A parabolic quantum dot with Rashba coupling in a magnetic field

An electron in the continuum plane has H = ½π² + 1.125r² + (σ_xπ_y − σ_yπ_x) + σ_z, with π = p + 2(−y, x) for a field B = 4, Pauli matrices σ and ħ = m = e = 1. Enclose E, the lowest level with J = L_z + σ_z/2 = −3/2.

Bounds, including intermediate ones, are rounded outwards (lower ones down, upper ones up). Relative gaps and percentages come from the printed numbers.

The Fock–Darwin frequencies are Ω = √(2.25 + 4) = 2.5 and Ω ± B/2 = 4.5 and 0.5. With n₊ and n₋ circular quanta, L_z = n₊ − n₋ and the energy is 2.5 + 4.5n₊ + ½n₋ + σ_z. The coupling raises n₊ while turning ↑ to ↓, with the squared element (1·4.5)²(n₊ + 1)/2.5 = 8.1(n₊ + 1), and raises n₋ while turning ↓ to ↑, with 0.1(n₋ + 1). The sector is a chain with energies aᵢ and bonds bᵢ from i to i + 1:
i | n₊, n₋, spin | aᵢ | bᵢ²
0 | 0, 1, ↓ | 2 | 0.2
1 | 0, 2, ↑ | 4.5 | 8.1
2 | 1, 2, ↓ | 7 | 0.3
3 | 1, 3, ↑ | 9.5 | 16.2
4 | 2, 3, ↓ | 12 | 0.4
5 | 2, 4, ↑ | 14.5 | 24.3
6 | 3, 4, ↓ | 17 | 0.5
7 | 3, 5, ↑ | 19.5 | 32.4

Read as a gauge field, the coupling costs 1, and the diamagnetic inequality gives H ≥ 1.5 − 1 − 1 = −0.5. Completing a square on each mode instead leaves 2.5 + 1 − 1.8 for ↑ and 2.5 − 1 − 0.2 for ↓, so H ≥ 1.3.

Cutting the chain gives upper bounds. For lower bounds, Cauchy–Schwarz trades each bond b of the tail for shifts −w and −b²/w of its two sites. If the tail then stays above ε, there are at most as many levels below ε as negative pivots dᵢ = aᵢ − ε − bᵢ²/dᵢ₊₁.

Keep 3 sites, with w alternating between 0.051 and 1.7 from b₂ on. Site 3 becomes 9.5 − 1.7 − 0.3/0.051 ≥ 1.9176, and site 4 becomes 12 − 0.051 − 16.2/1.7 ≥ 2.4195. Every two sites these rise by 3.0 and 0.24. At ε = 1.8186:
  d₂ = 5.1814 − 0.051 ≈ 5.1304
  d₁ = 2.6814 − 8.1/5.1304 ≈ 1.1025757
  d₀ = 0.1814 − 0.2/1.1025757 ≈ 0.0000066
With no negative pivots, E ≥ 1.8186. The plain cut at ε = 1.8207 has
  d₂ = 5.1793
  d₁ = 2.6793 − 8.1/5.1793 ≈ 1.115382
  d₀ = 0.1793 − 0.2/1.115382 ≈ −0.000011
With one negative pivot, E ≤ 1.8207.

Keep 6 sites, with w alternating between 1.7 and 0.032 from b₅ on. Site 6 becomes 17 − 0.032 − 24.3/1.7 ≥ 2.67388235, and site 7 becomes 19.5 − 1.7 − 0.5/0.032 ≥ 2.17500000. Every two sites these rise by 0.24 and 1.9. At ε = 1.81867594:
  d₅ = 12.68132406 − 1.7 ≈ 10.98132
  d₄ = 10.18132406 − 0.4/10.98132 ≈ 10.1448986
  d₃ = 7.68132406 − 16.2/10.1448986 ≈ 6.08446236
  d₂ = 5.18132406 − 0.3/6.08446236 ≈ 5.1320181424
  d₁ = 2.68132406 − 8.1/5.1320181424 ≈ 1.1029976053
  d₀ = 0.18132406 − 0.2/1.1029976053 ≈ 0.0000000036
With no negative pivots, E ≥ 1.81867594. The plain cut at ε = 1.81867621 has
  d₅ = 12.68132379
  d₄ = 10.18132379 − 0.4/12.681324 ≈ 10.14978134
  d₃ = 7.68132379 − 16.2/10.14978134 ≈ 6.08523029
  d₂ = 5.18132379 − 0.3/6.08523029 ≈ 5.1320240946
  d₁ = 2.68132379 − 8.1/5.1320240946 ≈ 1.1029991659
  d₀ = 0.18132379 − 0.2/1.1029991659 ≈ −0.0000000099
With one negative pivot, E ≤ 1.81867621.

In exact arithmetic, with gaps relative to the oscillator energy 2.5:
sites | first w | lower | upper | relative gap | seconds
1 | 0.2 | 1.79 | 2.01 | 0.088 | 0.04
2 | 1.7 | 1.79 | 1.93 | 0.056 | 0.04
3 | 0.051 | 1.8186 | 1.8207 | 8.4e-4 | 0.04
4 | 1.7 | 1.81864 | 1.81911 | 1.9e-4 | 0.04
5 | 0.037 | 1.8186759 | 1.8186779 | 8.0e-7 | 0.04
6 | 1.7 | 1.81867594 | 1.81867621 | 1.1e-7 | 0.04
8 | 1.7 | 1.81867595971 | 1.81867595978 | 2.8e-11 | 0.04

The eigenstate's weights on sites 0 to 5 are about 0.8228, 0.1352, 0.0416, 3.4e-4, 5.3e-5 and 1.7e-7 (uncertified). They give ⟨σ_z⟩ ≈ −0.729. Second-order perturbation theory from site 0 gives 2 − 0.2/2.5 ≈ 1.920, which is above the best upper bound by 4.1% of 2.5.

The lowest level at six values of J:
J | without the coupling | lower | upper
3/2 | 8 | 5.02920 | 5.02921
1/2 | 3.5 | 1.63570 | 1.63571
−1/2 | 1.5 | 1.40011 | 1.40012
−3/2 | 2 | 1.81867 | 1.81868
−5/2 | 2.5 | 2.24799 | 2.24800
−7/2 | 3 | 2.68459 | 2.68460
Of these, J = −1/2 is the lowest. Any other J has n₊ ≥ 2 or n₋ ≥ 4, so its quanta carry at least 2. Completing squares with a share 0.8 of that energy absorbs the coupling, and leaves at least 2.5 + 0.2·2 + min(1 − 1.8/0.8, −1 − 0.2/0.8) ≥ 1.650, so J = −1/2 is the ground state.